Forces and potentials from energy bounds for ¹A₁, ³B₂ and ¹B₂ in two electrons on three charges 3/2 (isosceles triangle with apex angle 120°, R = 2 bohr)

Two electrons move in the continuum around fixed point charges: X(1) and X(3) are each a distance R from X(2), at an angle of 120°, where R = 2. In atomic units Ĥ = h₁ + h₂ + 1/r₁₂, with h = −∇²/2 − (3/2)/r_X(1) − (3/2)/r_X(2) − (3/2)/r_X(3). Energies omit the Coulomb energy among the centres, 2·(9/4)/2 + (9/4)/3.464 ≈ 2.900. The point group is C2v, with X(1) at (0, 1.73, −0.33), X(2) at (0, 0, 0.67) and X(3) at (0, −1.73, −0.33). In each of the sectors ¹A₁ (totally symmetric), ³B₂ (transforming like y) and ¹B₂, the levels are E₀ ≤ E₁ ≤ …, with each multiplet counted once. What does an enclosure of E₀ prove about the exact state?

Bounds are rounded outwards (lower ones and ρ down, upper ones up), and the factor 2λ + 2c − s is rounded up. Relative widths come from the printed numbers.

Certified lower bounds on the levels of h include −2.7347 (1a₁), −2.2833 (1b₂), −2.0199 (2a₁) and −1.1245 (2b₂). Their sums bound the levels of Ĥ, as the repulsion is positive. Bazley's projection, 1/r₁₂ ≥ (Q r₁₂ Q)⁻¹ with Q spanned by the pairs of 40 orbitals, restores part of it:

sector | some low configurations without repulsion | Bazley's E₀ ≥ | Bazley's E₁ ≥
¹A₁ | (1a₁)² −5.4694, 1a₁ 2a₁ −4.7546, (1b₂)² −4.5666 | −4.8145 | −4.1889
³B₂ | 1a₁ 1b₂ −5.0180, 1b₂ 2a₁ −4.3032, 1a₁ 2b₂ −3.8592 | −4.6043 | −3.9288
¹B₂ | 1a₁ 1b₂ −5.0180, 1b₂ 2a₁ −4.3032, 1a₁ 2b₂ −3.8592 | −4.4126 | −3.6196

A normalized ψ of K correlated Gaussians has λ = ⟨Ĥ⟩ and r = (Ĥ − λ)ψ. Even with half its kinetic energy, h is certified to stay above −4.1. So with T the electrons' kinetic energy and any s > 0, Ĥ + c ≥ (T + s)/2 for c = 8.2 + s/2. Given ρ ≤ E₁ and μ ≥ ⟨r|(Ĥ + c)⁻¹|r⟩, the weighted Temple inequality bounds λ − E₀ by ε = μ(ρ + c)/(ρ − λ). Where Bazley's bound on E₀ is closer, ε is the distance to that. The part χ of ψ orthogonal to the exact state lies above ρ and has ⟨χ|Ĥ − E₀|χ⟩ ≤ ε, so ‖χ‖² ≤ b = ε/(ρ − λ) and ⟨χ|T|χ⟩ ≤ τ = 2ε + (2λ + 2c − s)b. By hydrogen's inequality ⟨χ|1/r|χ⟩ ≤ ‖χ‖‖∇χ‖, its 1/r₁₂ is at most √(bτ), and its Σ1/r over both electrons twice that. For an operator A ≥ 0, √⟨A⟩ obeys the triangle inequality, so the exact mean lies between the two values (√⟨ψ|A|ψ⟩ ± √⟨χ|A|χ⟩)², once the larger is divided by 1 − b. Each step is rounded outwards, with μ covering the rounding of λ, and each ± has one more unit in its last digit for the rounding of the root before it.

¹A₁ has ρ = −4.189, s = 2 and c = 9.2. Some smaller bases give:

K | λ | μ | ε | b | τ | √(T in ψ) ± √τ | exact T
32 | −4.7927 | 0.00177 | 0.0147 | 0.0244 | 0.196 | 1.387 ± 0.444 | [0.8, 3.5]
64 | −4.79332 | 0.000193 | 0.00161 | 0.00267 | 0.0215 | 1.387 ± 0.148 | [1.53, 2.37]
128 | −4.793386 | 2.02×10⁻⁵ | 0.000168 | 0.000278 | 0.00224 | 1.3871 ± 0.0475 | [1.79, 2.06]

At K = 256 (45 s), λ = −4.7933936 and μ = 2.34×10⁻⁶. Rounding up, ε = 0.0000195, b = 0.0000195/0.6043936 = 3.23×10⁻⁵, τ = 2·0.0000195 + 6.82·3.23×10⁻⁵ = 0.000260 and √(bτ) = 9.17×10⁻⁵.

A | mean in ψ | its root ± √(bound in χ) | exact mean | relative width
T | 1.92417 | 1.3871 ± 0.0163 | [1.879, 1.970] | 4.7%
1/r₁₂ | 0.559736 | 0.74816 ± 0.00959 | [0.545, 0.575] | 5.4%
Σ1/r_X(1) | 1.40988 | 1.1874 ± 0.0137 | [1.377, 1.443] | 4.7%
Σ1/r_X(2) | 2.03178 | 1.4254 ± 0.0137 | [1.992, 2.072] | 3.9%

³B₂ has ρ = −3.929, s = 2 and c = 9.2. Some smaller bases give:

K | λ | μ | ε | b | τ | √(T in ψ) ± √τ | exact T
32 | −4.59463 | 0.000843 | 0.00668 | 0.0101 | 0.0863 | 1.524 ± 0.295 | [1.5, 3.4]
64 | −4.594958 | 9.37×10⁻⁵ | 0.000742 | 0.00112 | 0.00958 | 1.5244 ± 0.0980 | [2.03, 2.64]
128 | −4.5949915 | 9.80×10⁻⁶ | 0.0000776 | 0.000117 | 0.00100 | 1.5245 ± 0.0318 | [2.22, 2.43]

At K = 256 (40 s), λ = −4.5949945 and μ = 1.36×10⁻⁶. Rounding up, ε = 0.0000108, b = 0.0000108/0.6659945 = 1.63×10⁻⁵, τ = 2·0.0000108 + 7.22·1.63×10⁻⁵ = 0.000140 and √(bτ) = 4.78×10⁻⁵.

A | mean in ψ | its root ± √(bound in χ) | exact mean | relative width
T | 2.32396 | 1.5245 ± 0.0120 | [2.287, 2.361] | 3.2%
1/r₁₂ | 0.396289 | 0.62951 ± 0.00693 | [0.387, 0.406] | 4.8%
Σ1/r_X(1) | 1.620289 | 1.27291 ± 0.00979 | [1.595, 1.646] | 3.1%
Σ1/r_X(2) | 1.636254 | 1.27916 ± 0.00979 | [1.611, 1.662] | 3.1%

¹B₂ has ρ = −3.62, s = 2 and c = 9.2. Some smaller bases give:

K | λ | μ | ε | b | τ | √(T in ψ) ± √τ | exact T
32 | −4.39213 | 0.00139 | 0.01005 | 0.0131 | 0.120 | 1.562 ± 0.348 | [1.4, 3.7]
64 | −4.39267 | 0.000161 | 0.00117 | 0.00152 | 0.0140 | 1.562 ± 0.120 | [2.07, 2.84]
128 | −4.392725 | 1.75×10⁻⁵ | 0.000127 | 0.000165 | 0.00152 | 1.5621 ± 0.0391 | [2.31, 2.57]

At K = 256 (37 s), λ = −4.3927314 and μ = 1.89×10⁻⁶. Rounding up, ε = 0.0000137, b = 0.0000137/0.7727314 = 1.78×10⁻⁵, τ = 2·0.0000137 + 7.62·1.78×10⁻⁵ = 0.000164 and √(bτ) = 5.41×10⁻⁵.

A | mean in ψ | its root ± √(bound in χ) | exact mean | relative width
T | 2.44007 | 1.5621 ± 0.0130 | [2.399, 2.481] | 3.4%
1/r₁₂ | 0.545751 | 0.73875 ± 0.00737 | [0.534, 0.557] | 4.2%
Σ1/r_X(1) | 1.47030 | 1.2126 ± 0.0106 | [1.444, 1.497] | 3.6%
Σ1/r_X(2) | 1.97844 | 1.4066 ± 0.0106 | [1.948, 2.009] | 3.1%

The total energy E is E₀ ∈ [λ − ε, λ] plus the centres' own [2.8995, 2.8996]. The virial theorem gives the force on a uniform stretch, −R dE/dR = E + ⟨T⟩:

state | E | E + ⟨T⟩ | dE/dR | the frame tends to
¹A₁ | [−1.8940, −1.8937] | [−0.0150, 0.0763] | [−0.039, 0.008] | undecided
³B₂ | [−1.6956, −1.6953] | [0.5914, 0.6657] | [−0.333, −0.295] | expand
¹B₂ | [−1.4933, −1.4931] | [0.9057, 0.9879] | [−0.494, −0.452] | expand

The exact means are ordered (with overlapping ones in braces) as follows.
T: ¹A₁ < ³B₂ < ¹B₂
1/r₁₂: ³B₂ < {¹B₂, ¹A₁}
Σ1/r_X(1): ¹A₁ < ¹B₂ < ³B₂
Σ1/r_X(2): ³B₂ < {¹B₂, ¹A₁}